Enclosing the natural occupation numbers of sulfamide

Sulfamide, H₄N₂O₂S, has the SMILES NS(N)(=O)=O, whose order numbers its heavy atoms. The conformer taken has these (x, y, z) in Å and their images under (x, y) → (−x, −y): N1 (−1.12, −0.55, 0.53), S2 (0, 0, −0.55), O4 (0.67, −1.06, −1.27), H on N1 (−2.03, −0.62, 0.07), H on N1 (−0.85, −1.44, 0.95). Ĥ is the Coulomb Hamiltonian of 32 electrons (18 more are frozen) in 17 orbitals: 6a² 5b² 7a² 6b² 8a² 7b² 9a² 8b² 10a² 9b² 11a² 10b² 12a² 11b² 13a² 12b² of Hartree–Fock (RHF) in cc-pVDZ, and the lowest of the 8 virtual combinations closest to the STO-3G space. Its rounded integrals define a finite-basis problem, not the continuum one. Energies are in mEh, with totals counted from E(RHF) = −658.402 Eh. The Fock levels are 6a −1485 (40% on S2), 5b −1350, 7a −1244, 6b −1208, 8a −876 (23% on S2), 7b −750, 9a −729 (26% on H), 8b −696, 10a −686, 9b −629, 11a −541, 10b −529, 12a −505, 11b −474, 13a −470, 12b −440 and 14a 383 (37% on S2). Percentages are uncertified weights of orbitals on atoms (all H together) and, below, of vectors in excitations i → a of the RHF determinant (only the largest are listed).

ψ is the lowest of 81 ¹A states (in C₂), and n₁ ≥ … ≥ n₁₇ are the eigenvalues of its spin-summed one-electron density matrix. Given sharp floors L under its energy and β under the next level, bound them from the energies E and occupations of trial states φ: the normalized Møller–Plesset wavefunctions through a given order. Bounds are rounded outwards. Widths are taken from the printed bounds; other table entries, intermediate steps and diagnostics use unrounded values.

The margin (±) from Weyl's inequality is rounded up.

The second ¹A level (86% 13a → 14a), rounded down, is β = 532. A verified Cholesky factorization of Ĥ − β plus a rank-one term proves that only ψ lies below it (this step needs the whole matrix, and is not timed below). A converged Temple bound gives L ≈ −8.438. By Eckart, the angle between φ and ψ has sin²θ ≤ (E − L)/(β − L). Half of any orbital's occupation is a probability, sin²α, and no measurement separates two states by more than their angle, so α moves by at most θ. By min–max this holds for each n_k.

Order 1 lies 0.34462 above L, so θ ≤ arcsin √(0.34462/540.438) ≈ 0.02526. Its n₁₇ = 0.00596 has α = 0.0546, so ψ's lies between 2 sin²(0.0546 − θ) and 2 sin²(0.0546 + θ), in [0.001, 0.013]. Its n₁₆ = 1.99765 has α = 1.5365, so ψ's lies between 2 sin²(1.5365 − θ) and 2 sin²(1.5365 + θ), in [1.9929, 1.9999]. Weyl's inequality with the trace distance gives only n₁₇ = 0.0060 ± 0.0506, which does not even prove it positive. The last column divides by the uncertified true n₁₇ = 0.00889.
φ | dimension | ms to find φ | E − L | θ ≤ | true θ (uncertified) | n₁₆ of φ | of ψ | n₁₇ of φ | of ψ | width/n₁₇
RHF | 1 | <0.1 | 8.44 | 0.126 | 0.067 | 2 | [1.968, 2] | 0 | [0, 0.032] | 3.6
order 1 | 81 | 0.6 | 0.345 | 0.0253 | 0.015 | 1.9976 | [1.9929, 1.9999] | 0.0060 | [0.001, 0.013] | 1.3
order 2 | 81 | 0.6 | 0.0241 | 0.00668 | 0.0044 | 1.9964 | [1.9952, 1.9975] | 0.0081 | [0.0064, 0.0099] | 0.39
order 3 | 81 | 0.6 | 0.00232 | 0.00208 | 0.0014 | 1.9961 | [1.99570, 1.99644] | 0.0087 | [0.0081, 0.0093] | 0.13
order 4 | 81 | 0.7 | 0.000269 | 0.000705 | 0.00051 | 1.9960 | [1.99583, 1.99609] | 0.0088 | [0.00863, 0.00902] | 0.044

With order 4's θ ≤ 0.000705, the largest occupations are:
occupation | φ's natural orbital | in φ | α | in ψ
n₁ | 43% 12a | 2.00000 | 1.56963 | [1.999993, 2]
n₂ | 27% 6a | 2.00000 | 1.56948 | [1.999991, 2]
n₃ | 31% 11b | 1.99999 | 1.56880 | [1.999985, 1.999997]
n₄ | 24% 11b | 1.99999 | 1.56864 | [1.999983, 1.999996]
n₅ | 56% 5b | 1.99999 | 1.56856 | [1.999982, 1.999996]
n₆ | 30% 6a | 1.99999 | 1.56843 | [1.999981, 1.999995]
n₇ | 56% 6b | 1.99997 | 1.56701 | [1.999959, 1.999982]
n₈ | 31% 7a | 1.99996 | 1.56642 | [1.999948, 1.999974]
n₉ | 54% 8b | 1.99993 | 1.56479 | [1.999909, 1.999944]
n₁₀ | 43% 9a | 1.99993 | 1.56473 | [1.999908, 1.999943]
n₁₁ | 51% 11a | 1.99987 | 1.56287 | [1.999851, 1.999896]

Provably none lies between 0.02 and 1.98, a common rule for choosing active orbitals. Lowering L by 0.1 would widen n₁₇ to [0.0055, 0.0129], by 1 to [0.001, 0.024] and by 10 to [0, 0.081].